The saturation field of the Hubbard model on the ladder with decorated rungs

Spin-½ electrons move on an infinite one-dimensional lattice with sites A, B and C in each cell. Each cell's bonds, with the far end's cell offset in brackets, are of two types:
  α (legs): A–A(1), C–C(1)
  β (rungs): A–B, B–C
Coordination numbers are 3 for A and C, and 2 for B.

  H = −Σ_bonds t T_ij + Σ_sites (U/2) q_i²,

with T_ij = Σ_σ (c†_iσ c_jσ + h.c.) and q_i = n_i − 1. Here t = 1 and U = 2. There is n = 1 electron per site. A field adds −ω times the total Sᶻ. What is the least ω = ω_c at which the state with all spins up is a ground state?

Bounds are rounded outwards (lower ones down, upper ones up), and Lanczos's values of Δ up. Percentages come from the printed bounds.

A lower bound on ω_c. The polarized state cannot hop, and is an eigenstate of H with energy 0 per site. If one flipped spin changes H by Δ, a dilute gas of them wins for ω < −Δ. Apply 2 S⁻_A − S⁻_B + 2 S⁻_C, summed over the cells R with phase exp(ikR) at k = π. Lanczos's recursion from this state has the diagonal elements 0, 2, 1620/811, ≈2.0061, ≈1.9778 and squared couplings 100/9, 1622/225, ≈9.8563, ≈7.1243. Numbers marked ≈ are rounded from exact fractions, which the later steps use. Two vectors give Δ = 1 − √(1 + 100/9) ≤ −2.4801, and further ones −3.0585, −3.3579 and −3.4873.
A larger basis has every configuration, up to translation, that H reaches in a few steps from a flip within one site. With 151 of them, the lowest Δ is about −2.030 at k = 0, −2.114 at π/6, −2.390 at π/3, −2.813 at π/2, −3.225 at 2π/3, −3.508 at 5π/6 and −3.608 at π. At k = π the proved bounds are:
steps | configurations | ω_c is at least
1 | 11 | 2.4818
2 | 25 | 3.0588
3 | 43 | 3.3719
4 | 61 | 3.5050
6 | 97 | 3.5868
9 | 151 | 3.6081
12 | 205 | 3.6110
The flip can also fall apart. A hole at k = π changes H by at most −1.7320, and a distant down electron at k = 0 by at most −1.7320, so ω_c ≥ 3.464, which is no better.

An upper bound. Spread the terms of one cell of H − ωSᶻ over equivalent places in a cluster operator h, or in several (I, II, …). The whole is then a positive sum of symmetric copies of these, so if all spins up is lowest in each, it is an exact ground state. The table has the least ω for which this was proved, with each type of term's total shared equally and with the shares optimized. In equal sharing, each of several clusters counts once for every symmetric copy that it has per cell. The equivalent sites are A ~ C. Sites are named by position, so B1 is site B of cell 1.
row | sites | bonds | equal weights | optimized | excess over 3.611 | seconds
(a) | A0 B0; A0 A1 | 1β; 1α | 5.083 | 4.508 | 25% | <0.1
(b) | A0 B0 A1 | 1α 1β | 4.528 | 4.297 | 19% | <0.1
(c) | A0 B0 C0 A1 | 1α 2β | 5.508 | 4.122 | 14% | 0.1
(d) | A0 A1 B1 A2 | 2α 1β | 5.316 | 4.098 | 13% | <0.1
(e) | A0 B0 C0 A1 C1 | 2α 2β | 4.274 | 4.069 | 13% | 0.2
(f) | A0 A1 B1 C1 A2 | 2α 2β | 5.235 | 3.985 | 10% | 0.2
(g) | A0 B0 C0 A1 B1 C1 | 2α 4β | 4.026 | 4.026 | 11% | 0.4
(h) | A0 A1 B1 A2 B2 A3 | 3α 2β | 4.937 | 3.951 | 9.4% | 0.4
(i) | A0 B0 C0 A1 B1 C1 A2 | 3α 4β | 4.355 | 3.904 | 8.1% | 3
(j) | A0 A1 B1 C1 A2 B2 A3 | 3α 3β | 5.168 | 3.886 | 7.6% | 3

Row (a), with sites numbered from 1 as listed, has bonds β 12 in I and α 12 in II. At ω = 4.51, take
  h on I = −2 T_12 − 0.248 q_1² + q_2² − 2.955 Sᶻ_1 − 4.51 Sᶻ_2.
  h on II = −2 T_12 + 2.248(q_1² + q_2²)/2 − 6.065(Sᶻ_1 + Sᶻ_2)/2.
All spins up has −3.7325 and −3.0325. With Sᶻ lower by ½, 1, 3/2, … the lowest levels exceed that by about 0.0005, 0.001, 3.96, 7.47 on I; 0.64, 0.002, 3.67, 6.07 on II. So ω_c ≤ 4.51. The table's 4.508 has a separate certificate, not shown, with less rounded coefficients.

Row (b) has bonds α 13, β 12. At ω = 4.3, take
  h = −2 T_13 − 2 T_12 + 1.756 q_1² + 0.244 q_3² + q_2² − 5.373 Sᶻ_1 − 3.227 Sᶻ_3 − 4.3 Sᶻ_2.
All spins up has −6.45. The levels exceed that by about 0.35, 0.004, 2.22, 3.76, 8.97, 12.90. So ω_c ≤ 4.3. The table's 4.297 has a separate certificate.

Row (f) has bonds α 12 25, β 23 34. At ω = 3.99, take
  h = −2(T_12 + T_25)/2 − 1.525 T_23 − 0.475 T_34 + 0.644(q_1² + q_5²)/2 + 1.436 q_2² − 0.08 q_4² + q_3² − 2.9(Sᶻ_1 + Sᶻ_5)/2 − 4.56 Sᶻ_2 − 0.52 Sᶻ_4 − 3.99 Sᶻ_3.
All spins up has −5.985. The levels exceed that by about 0.04, 0.003, 0.18, 0.46, 1.31, 1.82, 3.71, 4.90, 9.06, 11.97. So ω_c ≤ 3.99. The table's 3.985 has a separate certificate.

Row (h) has bonds α 12 24 46, β 23 45. At ω = 3.96, take
  h = −0.861(T_12 + T_46)/2 − 1.139 T_24 − 2(T_23 + T_45)/2 + 0.118(q_1² + q_6²)/2 + 1.882(q_2² + q_4²)/2 + (q_3² + q_5²)/2 − 1.217(Sᶻ_1 + Sᶻ_6)/2 − 6.703(Sᶻ_2 + Sᶻ_4)/2 − 3.96(Sᶻ_3 + Sᶻ_5)/2.
All spins up has −5.94. The levels exceed that by about 0.09, 0.005, 0.26, 0.46, 0.99, 1.40, 2.27, 2.75, 4.68, 6.18, 9.42, 11.88. So ω_c ≤ 3.96. The table's 3.951 has a separate certificate.

Row (j) is best, and equal weights reach only 4.026. Result: 3.611 ≤ ω_c ≤ 3.886. So no larger complex can lie more than 0.275 per flip below the best of the trial states. The upper bound comes from row (j), by a separate certificate that is not shown.